Barta and Temple with polynomials for a Coulomb-plus-linear potential in a ball

(a) A particle in the unit ball, with ψ = 0 on the boundary, has H = −∇² + V with V = 1/r + 2r (ħ²/2m = 1). E₀ is its lowest energy. Enclose E₀.
(b) As in (a), with V = 1/r + 4r.

Bounds are rounded outwards (lower ones down, upper ones up), the second level without V is rounded down, and energy variances are rounded up. Gaps and percentages come from the rounded numbers as printed.

(a) The ground state has no node, so work among radial states. Here ∇²ψ = ψ″ + 2ψ′/r, with weight r².

If ψ > 0 inside, Barta's inequality gives E₀ ≥ inf U, where U = Hψ/ψ.

For ψ = (1 − r)(1 + r/2) = 1 − r/2 − r²/2, Hψ = 2/r + 5/2 + 3r/2 − r² − r³, and
  r(1 − r)(2 + r)(U − 54/5) = 4 − 83r/5 + 69r²/5 + 44r³/5 − 2r⁴ = (r − 1/2)²[r(34/5 − 2r) + 271/50] + (392/25)(r − 23/56)² ≥ 0
so E₀ ≥ 54/5 = 10.8.

For ψ = (1 − r)(1 + 3r/2 − 4r²/3) = 1 + r/2 − 17r²/6 + 4r³/3, Hψ = 35/2 − 101r/6 + 7r²/3 − 17r³/3 + 8r⁴/3, and
  (6 + 9r − 8r²)(U − 103/8) = 111/4 − 895r/8 + 121r² − 16r³ = (r − 1/2)²(1151/16 − 16r) + (529/16)(r − 25/46)² ≥ 0
so E₀ ≥ 103/8 = 12.875.

Without V the second level of this sector is 4π² > 39. As
  r(V − 14/5) = 1 − 14r/5 + 2r² = 2(r − 7/10)² + 1/50 ≥ 0
H's second level is E₁ ≥ 39 + 14/5 > 41 = ρ. If E₁ ≥ ρ, then (H − E₀)(H − ρ) ≥ 0, so a state of mean energy η < ρ and variance σ² gives Temple's bounds η − σ²/(ρ − η) ≤ E₀ ≤ η.

For ψ = 1 + 3r/4 − 13r²/4 + 3r³/2, (H − 13)ψ = −1/(2r) + 29/4 − 29r + 181r²/4 − 26r³ + 3r⁴. Averaging over the normalized measure, ⟨rⁿ⟩ = 3/(n + 3). Then
  ‖ψ‖² = ⟨1 + 3r/2 − 95r²/16 − 15r³/8 + 205r⁴/16 − 39r⁵/4 + 9r⁶/4⟩ = 1 + 9/8 − 57/16 − 15/16 + 615/112 − 117/32 + 3/4 = 47/224
  (ψ, (H − 13)ψ) = ⟨−1/(2r) + 55/8 − 351r/16 − 13r²/16 + 1809r³/16 − 3313r⁴/16 + 1237r⁵/8 − 195r⁶/4 + 9r⁷/2⟩ = −3/4 + 55/8 − 1053/64 − 39/80 + 1809/32 − 9939/112 + 3711/64 − 65/4 + 27/20 = 33/560
  ‖(H − 13)ψ‖² = ⟨1/(4r²) − 29/(4r) + 1305/16 − 1863r/4 + 12185r²/8 − 6009r³/2 + 57585r⁴/16 − 2527r⁵ + 1895r⁶/2 − 156r⁷ + 9r⁸⟩ = 3/4 − 87/8 + 1305/16 − 5589/16 + 7311/8 − 6009/4 + 172755/112 − 7581/8 + 1895/6 − 234/5 + 27/11 = 1261/18480
so η = 13 + (33/560)/(47/224) = 3121/235 and σ² = (1261/18480)/(47/224) − (66/235)² < 0.247. Thus E₀ ≥ 3121/235 − 0.247/(41 − 3121/235) > 13.2719.

So 13.2719 ≤ E₀ ≤ 13.2809, a gap of 0.091% of the kinetic energy (9.90). Numerically (uncertified) E₀ ≈ 13.27837. On the same scale the lower bounds 10.8000, 12.8750 and 13.2719 miss it by 25%, 4.1% and 0.065%, and the upper by 0.026%.

(b) For ψ = (1 − r)(1 + r/2) = 1 − r/2 − r²/2, Hψ = 2/r + 5/2 + 7r/2 − 2r² − 2r³, and
  r(1 − r)(2 + r)(U − 35/3) = 4 − 55r/3 + 56r²/3 + 23r³/3 − 4r⁴ = r(r − 1/3)²(5 − 4r) + (202/9)(r − 85/202)² + 47/1818 ≥ 0
so E₀ ≥ 35/3 > 11.6666.

For ψ = (1 − r)(1 + 3r/2 − 4r²/3) = 1 + r/2 − 17r²/6 + 4r³/3, Hψ = 35/2 − 89r/6 + 10r²/3 − 34r³/3 + 16r⁴/3, and
  (6 + 9r − 8r²)(U − 69/5) = 111/5 − 541r/5 + 732r²/5 − 32r³ = (r − 1/2)²(2967/70 − 32r) + (5041/70)(r − 57/142)² ≥ 0
so E₀ ≥ 69/5 = 13.8.

As
  r(V − 4) = 1 − 4r + 4r² = 4(r − 1/2)² ≥ 0
H's second level is E₁ ≥ 39 + 4 = 43 = ρ.

For ψ = 1 + r/2 − 17r²/6 + 4r³/3, (H − 14)ψ = 7/2 − 131r/6 + 43r² − 30r³ + 16r⁴/3. Averaging over the normalized measure, ⟨rⁿ⟩ = 3/(n + 3). Then
  ‖ψ‖² = ⟨1 + r − 65r²/12 − r³/6 + 337r⁴/36 − 68r⁵/9 + 16r⁶/9⟩ = 1 + 3/4 − 13/4 − 1/12 + 337/84 − 17/6 + 16/27 = 71/378
  (ψ, (H − 14)ψ) = ⟨7/2 − 241r/12 + 133r²/6 + 2089r³/36 − 2891r⁴/18 + 145r⁵ − 496r⁶/9 + 64r⁷/9⟩ = 7/2 − 241/16 + 133/10 + 2089/72 − 413/6 + 435/8 − 496/27 + 32/15 = 121/2160
  ‖(H − 14)ψ‖² = ⟨49/4 − 917r/6 + 27997r²/36 − 6263r³/3 + 9589r⁴/3 − 25316r⁵/9 + 4076r⁶/3 − 320r⁷ + 256r⁸/9⟩ = 49/4 − 917/8 + 27997/60 − 6263/6 + 9589/7 − 6329/6 + 4076/9 − 96 + 256/33 = 2179/27720
so η = 14 + (121/2160)/(71/378) = 40607/2840 and σ² = (2179/27720)/(71/378) − (847/2840)² < 0.33. Thus E₀ ≥ 40607/2840 − 0.33/(43 − 40607/2840) > 14.2867.

So 14.2867 ≤ E₀ ≤ 14.2983, a gap of 0.12% of the kinetic energy (9.88). Numerically (uncertified) E₀ ≈ 14.29282. On the same scale the lower bounds 11.6666, 13.8000 and 14.2867 miss it by 27%, 5.0% and 0.062%, and the upper by 0.055%.